Exactly solvable pieces for the spin-1 Heisenberg model on the hyperhoneycomb lattice, J = (1, 1)

Spins 1 sit on the infinite hyperhoneycomb lattice (the three-coordinated net (10,3)-b). Its 3D cell has four sites (A1 to A4), and A2(0,1,0) is A2 shifted by (0,1,0) cells. Each cell's six bonds form two symmetry classes:
class 1, J₁ = 1: A1–A4, A2–A3 (making dimers)
class 2, J₂ = 1: A1–A2, A1–A2(0,1,0), A3–A4(0,0,−1), A3–A4(1,0,−1) (making chains)
H = Σ J Sᵢ·Sⱼ counts each bond once, with ħ = 1. Bound the ground-state energy per site, e.

Decimal bounds are rounded outwards (lower ones down, upper ones up). Gaps and percentages come from the printed numbers.

Let cₖ be the mean of ⟨S·S⟩ over class k. The classes have 1/2 and 1 bonds per site, so e = (1/2)c₁ + c₂. An operator inequality on a small piece, averaged over its symmetry copies, constrains c₁ and c₂ in any state. Minimizing e under such constraints gives a lower bound. A piece's sites are numbered as listed, and a sum of spins shares its letter with its quantum number.

Single bonds allow −2 ≤ c₁, c₂ ≤ 1, so e ≥ −3, with the optimum c = (−2, −2).

Stars.
(a) On the three-arm star {A1, A2, A4, A2(0,1,0)}, K = S₂+S₃+S₄ and T = S₁+K give S₁·K = (1/2)T(T+1) − (1/2)K(K+1) − 1, with minimum −4 at (K, T) = (3, 2) (next −3 at (2, 1), then −2 at (1, 0)). Its bonds 1–3 (class 1) and 1–2, 1–4 (class 2) give c₁ + 2c₂ ≥ −4, which the last optimum's −6 violates.
By (a), e = (1/2)(c₁ + 2c₂) ≥ −2, now at c = (−2, −1).

Trial states give upper bounds.
Put A2 and A4 down and A1 and A3 up in every cell. Then 2 of 2 and 4 of 4 bonds are antiparallel, so c = (−1, −1) and e ≤ −3/2 = −1.5.
On each antiparallel bond, with i up and j down, now apply exp(−2iθ SˣᵢSʸⱼ), and write s = sin θ, u = cos θ. These gates commute, and a partner of spin S shortens a site's mean spin by u^(2S). Summing 2S over a site's partners gives m = 6. With g = uᵐ⁻¹, a gated bond's ⟨S·S⟩ is multiplied by gᵢgⱼ + s(gᵢ + gⱼ):
  c₁ = −u¹⁰ − 2su⁵
  c₂ = −u¹⁰ − 2su⁵
At s = 0.18, c ≈ (−1.1797, −1.1797) and e ≤ −1.7695.

Each row keeps the pieces above it, except in the last column. Gaps run from the exact fractions above to the −1.7695 of the gated state, relative to its magnitude.
pieces added | inequalities kept for these pieces (the strongest for each left side) | e ≥ | gap | e ≥ from these and single bonds
single bonds | 4 | −3.0000 | 70% | −3.0000
stars | 3 | −2.0000 | 13% | −2.0000
Of the inequalities kept in all rows together, two aren't printed above, as no bound in the table needs them.

So −2.0000 ≤ e ≤ −1.7695. With e ≤ −1.7695, the inequalities above force c₁ ≤ 0.461; c₂ ≤ −0.769.

Varying J₂ alone also uses:
  2c₂ ≥ −3, from equal weights on the two-arm star {A1, A2, A2(0,1,0)}
The bound is then a broken line:
J₂ | optimal c | e ≥
0 to 1 | (−2, −1) | −1 − J₂
1 to 2 | (−1, −3/2) | −1/2 − (3/2)J₂